Effective mass along ∇x from the ground state's density, in a square lattice with plane group p4gm

In the infinite continuum, H = −∇² + (∇²√ρ)/√ρ has ground state √ρ, where

ρ = 1 + 0.1 C₁ + 0.15 C₂ − 0.35 C₃
C₁ = cos 2x + cos 2y
C₂ = sin 2x sin y − sin x sin 2y
C₃ = cos 2x cos 2y

For small k along ∇x the lowest band is φ|k|². Bound φ = m/m*, which is also a mean-field condensate's superfluid fraction at this density.

Bounds are rounded outwards (lower ones down, upper ones up). Percentages come from the printed numbers.

For periodic u, the state √ρ exp(iκ(x + u)) has energy κ²J, where J = ⟨ρ|∇(x + u)|²⟩ is a mean over the cell. The best u is exact to order κ², so φ = min J. Subdividing the cell proves 0.4 ≤ ρ ≤ 1.38, so φ ≥ 0.4. By Cauchy–Schwarz, any conserved current also gives a lower bound. A uniform one gives φ ≥ 1/⟨1/ρ⟩ ≥ 0.93, and straight streamlines (Leggett) the mean of each line's harmonic mean, φ ≥ 0.94. At fixed x, ρ averages to 1 + 0.1 cos 2x, so the best u(x) gives the harmonic mean of that, φ ≤ 0.995.

Any u has a residual r = ∇·ρ∇(x + u), and correcting it would lower J by exactly ⟨r (−∇·ρ∇)⁻¹ r⟩. Replacing ρ there by its extremes puts the minimum between J − R/0.4 and J − R/1.38, where R = ⟨r (−∇²)⁻¹ r⟩. These 20 waves are needed, with −∇²f = tf:

wave | t | mean square
f₁ = sin 2x | 4 | 1/2
f₂ = cos 2x sin y | 5 | 1/4
f₃ = cos x sin 2y | 5 | 1/4
f₄ = sin 2x cos 2y | 8 | 1/4
f₅ = sin y | 1 | 1/2
f₆ = sin x cos y | 2 | 1/4
f₇ = sin 3y | 9 | 1/2
f₈ = sin 3x cos y | 10 | 1/4
f₉ = sin x cos 3y | 10 | 1/4
f₁₀ = cos 3x sin 2y | 13 | 1/4
f₁₁ = cos 2x sin 3y | 13 | 1/4
f₁₂ = sin 4x | 16 | 1/2
f₁₃ = cos 4x sin y | 17 | 1/4
f₁₄ = cos x sin 4y | 17 | 1/4
f₁₅ = sin 3x cos 3y | 18 | 1/4
f₁₆ = sin 4x cos 2y | 20 | 1/4
f₁₇ = sin 2x cos 4y | 20 | 1/4
f₁₈ = cos 4x sin 3y | 25 | 1/4
f₁₉ = cos 3x sin 4y | 25 | 1/4
f₂₀ = sin 4x cos 4y | 32 | 1/4

∇x·∇C₁ = −2 f₁, ∇x·∇C₂ = 2 f₂ − f₃ and ∇x·∇C₃ = −2 f₄. So u = 0 has r = −0.2 f₁ + 0.3 f₂ − 0.15 f₃ + 0.7 f₄ and R = 0.2²×(1/2)/4 + 0.3²×(1/4)/5 + 0.15²×(1/4)/5 + 0.7²×(1/4)/8 ≈ 0.02594, giving 0.935 ≤ φ ≤ 0.982, which gains nothing from below. Next vary u in f₁, f₂, f₃ and f₄.

−∇·(C₁∇f₁) = 4 f₄ + 4 f₁₂
−∇·(C₂∇f₁) = −f₃ + 3 f₁₀ − 4 f₁₃
−∇·(C₃∇f₁) = 4 f₁₆
−∇·(C₁∇f₂) = −(3/2) f₂ + (1/2) f₅ + (7/2) f₁₁ + (9/2) f₁₃
−∇·(C₂∇f₂) = (1/4) f₆ − (5/4) f₈ − (5/4) f₉ + 2 f₁₂ + (9/4) f₁₅ − (5/2) f₁₆
−∇·(C₃∇f₂) = (1/4) f₅ + (3/4) f₇ − (7/4) f₁₃ + (11/4) f₁₈
−∇·(C₁∇f₃) = (3/2) f₃ + (7/2) f₁₀ + (9/2) f₁₄
−∇·(C₂∇f₃) = −(1/2) f₁ + (1/4) f₆ + (5/4) f₈ − (5/4) f₉ − (9/4) f₁₅ + (5/2) f₁₇
−∇·(C₃∇f₃) = (7/4) f₁₄ + (11/4) f₁₉
−∇·(C₁∇f₄) = 2 f₁ + 6 f₁₆ + 6 f₁₇
−∇·(C₂∇f₄) = −(1/2) f₅ + (3/2) f₇ + (5/2) f₁₃ − (5/2) f₁₄ − (7/2) f₁₈ + (7/2) f₁₉
−∇·(C₃∇f₄) = 2 f₁₂ + 4 f₂₀

With coefficients c₁, c₂, c₃ and c₄, J = 1 + 0.2 c₁ − 0.15 c₂ + 0.075 c₃ − 0.35 c₄ + 2 c₁² − 0.075 c₁c₃ + 0.2 c₁c₄ + 1.2125 c₂² + 1.2875 c₃² + 2 c₄². Near its minimum, u = −0.055 f₁ + 0.062 f₂ − 0.031 f₃ + 0.09 f₄ has J ≈ 0.97291 and
r = −0.000325 f₁ − 0.0007 f₂ + 0.0014 f₃ + 0.002 f₄ + 0.009075 f₅ − 0.0011625 f₆ − 0.003975 f₇ + 0.0174375 f₈ + 0.0058125 f₉ + 0.0356 f₁₀ − 0.0217 f₁₁ + 0.0664 f₁₂ − 0.132625 f₁₃ + 0.0287125 f₁₄ − 0.0313875 f₁₅ − 0.10775 f₁₆ − 0.042375 f₁₇ + 0.106925 f₁₈ − 0.0770875 f₁₉ + 0.126 f₂₀.
Then R ≈ 0.000972 (its largest parts being 27% from f₁₃, 15% from f₁₆ and 14% from f₁₂), so 0.9704 ≤ φ ≤ 0.9723. The best u has the symmetry of ∇x·∇ρ, and all such waves up to a cutoff give:

symmetrized waves in u | J ≤ | φ ≥ | φ ≤ | width/(1 − φ) | time
6 with t ≤ 8 | 0.9729 | 0.9705 | 0.9722 | 6.0% | 0.8 ms
14 with t ≤ 17 | 0.97238 | 0.97099 | 0.97198 | 3.5% | 0.8 ms
32 with t ≤ 40 | 0.971740 | 0.971666 | 0.971719 | 0.19% | 0.7 ms
71 with t ≤ 89 | 0.9717023 | 0.9717008 | 0.9717019 | 0.0039% | 1 ms
158 with t ≤ 200 | 0.97170152 | 0.97170150 | 0.97170152 | 7.1×10⁻⁵% | 2 ms

So 1.02912260 ≤ m*/m ≤ 1.02912263. Second order in ρ − 1 gives 1 − 0.02594, which is provably too high, by about 8.3% of 1 − φ.

Changing the modulation gives:

ρ | second order | certified φ
1 + 0.05 C₁ + 0.075 C₂ − 0.175 C₃ | 0.9935 | [0.9933, 0.9934]
1 − 0.05 C₁ − 0.075 C₂ + 0.175 C₃ | 0.9935 | [0.9935, 0.9936]
1 + 0.15 C₂ − 0.35 C₃ | 0.9791 | [0.9785, 0.9786]
1 + 0.1 C₁ − 0.35 C₃ | 0.9797 | [0.9780, 0.9781]
1 + 0.1 C₁ + 0.15 C₂ | 0.9894 | [0.9890, 0.9891]